How much frustration a ferromagnet on a modulated honeycomb lattice survives, J = (−0.5, −1, J₃, −1)

Spins 1/2 sit on an infinite honeycomb lattice with a periodic pattern of couplings. Its 2D cell has eight sites (A1 to A4, B1 to B4), and B4(0,−1) is B4 shifted by (0,−1) cells. Each cell's twelve bonds form four symmetry classes:
class 1, J₁ = −0.5: A1–A2, A3–A4 (making dimers)
class 2, J₂ = −1: A1–B4(0,−1), A2–B1, A3–B3, A4–B2(0,1) (making dimers)
class 3, J₃ > 0: B1–B4, B2–B3 (making dimers)
class 4, J₄ = −1: A1–B2, A2–B3(−1,0), A3–B1, A4–B4(1,0) (making dimers)
H = Σ J Sᵢ·Sⱼ counts each bond once, with ħ = 1. Bound J₃*, the largest J₃ at which the fully polarized state is a ground state.

Bounds are rounded outwards (lower ones down, upper ones up), and a tiny safety margin can shift even round values. Gaps and percentages come from the printed bounds.

Let p₁, p₂, p₃, p₄ average the singlet projector Π = 1/4 − S·S by class. A cell's energy exceeds the polarized state's by p₁ + 4p₂ − 2J₃p₃ + 4p₄. Three spins obey aΠ₁₂ + bΠ₂₃ ≥ Π₁₃/(1/a + 1/b) for a, b > 0, like conductances in series. The path B1–A3–A4–B2(0,1)–A1(0,1)–B4 spans a class-3 bond. Sharing each ferromagnetic coupling among that path's symmetry copies gives 1/2 to its one class-1 bond, 1 to each of its two class-2 bonds and 1 to each of its two class-4 bonds. So J₃* ≥ 1/(2 + 2 × 1 + 2 × 1) = 1/6.

To test magnons of long wavelength, tilt the spins by small angles proportional to u = 0, 1, 1, 5, 0, −1, 0, 8 on A1, A2, A3, A4, B1, B2, B3, B4, growing by −2 and 7 per cell along the axes. A bond's Π is then proportional to (Δu)², and by class Σ(Δu)² is 1² + 4² = 17, 4 × 1² = 4, 1² + 8² = 65 and 4 × 1² = 4. So J₃* ≤ (0.5 × 17 + 4 + 4)/65 = 33/130 < 0.254.

Each of these optimized states lies below the polarized one for J₃ over its entry, by interval arithmetic.
state | J₃* ≤
one magnon, with Bloch phases (0°, 3°) per cell | 0.251
24 unentangled spins, repeated by (1,0) (0,3), with p₃ = 0.11 | 0.278
A search for compact bound states of two, three or four magnons found none that beats one magnon.

Spread the coefficients of p₁ + 4p₂ − 2J₃p₃ + 4p₄ over a cluster to make an operator W, perhaps with added terms whose weights cancel over equivalent places. If W ≥ 0, then summing its symmetry copies shows that no state lies below the polarized one, so J₃* ≥ J₃. Here are five of 38 clusters tried with tuned weights, each the best trade-off of bound and simplicity in its size range, except IV, picked as a weaker contrast:
I, a hexagon with one of its six neighbours: A1, A2, B1, A3, B3, B2, A4(0,−1)
II, a class-3 bond with its four neighbours and four further sites: B1, B4, A2, A1(0,1), A3, A4(−1,0), B2(0,1), B3(−1,0), A4, A3(−1,0)
III, B1 with its three neighbours and nine further sites: B1, A3, B4, A2, A1(0,1), A4, B3(−1,0), A4(−1,0), B3, A1, A3(−1,0), B2, B2(0,1)
IV, a class-4 bond with its four neighbours and seven further sites: A1, B2, A2, A4(0,−1), B3, B4(0,−1), A3, B1, B1(0,−1), A3(0,−1), A2(1,0), A4(−1,−1), B3(−1,0)
V, B1 with its three neighbours and ten further sites: B1, A3, B4, A2, A1(0,1), A4, B3(−1,0), A4(−1,0), B3, A1, A3(−1,0), B2, B2(0,1), B4(1,0)
The table has the best J₃ at which a search by Newton's method certified each, to 0.001, with the number of free weights in brackets.
cluster | sites | equal weights | tuned weights | added pair terms | added four-site terms | gap relative to 0.251 | seconds
I | 7 | 0.142 | 0.166 (3) | 0.221 (5) | none free | 12% | 0.3
II | 10 | 0.166 | 0.166 (2) | 0.224 (3) | none free | 11% | 0.9
III | 13 | 0.131 | 0.191 (11) | 0.244 (40) | not run | 2.8% | 25
IV | 13 | 0.117 | 0.166 (10) | 0.245 (40) | not run | 2.4% | 36
V | 14 | 0.124 | 0.191 (12) | 0.245 (50) | not run | 2.4% | 30

At J₃ = 0.19, number the sites of III from 1 to 13 and share out these weights evenly:
Π, class 1, total 1: 0.283 over 2–6; 0.404 over 4–10; 0.313 over 8–11
Π, class 2, total 4: 1.113 over 1–4; 0.915 over 2–9; 0.639 over 3–5; 0.634 over 6–13; 0.699 over 7–11
Π, class 3, total −0.38: −0.225 over 1–3; −0.155 over 9–12
Π, class 4, total 4: 1.109 over 1–2; 0.689 over 3–8; 0.687 over 4–7; 0.623 over 5–13; 0.892 over 10–12
Interval Cholesky factorization proves W ≥ 0.00076 outside the polarized multiplet, where it vanishes, so J₃* ≥ 0.19. The table's 0.191 comes from a separate certificate at that J₃, with the weights tuned to seven decimals.

The best lower bound is the table's entry for IV with added pair terms, whose certificate isn't printed. So 0.245 ≤ J₃* ≤ 0.251. Cluster IV closes 93% of the distance from 1/6 to 0.251. No state tried beats the single magnon's 0.251, but the bounds leave room for one.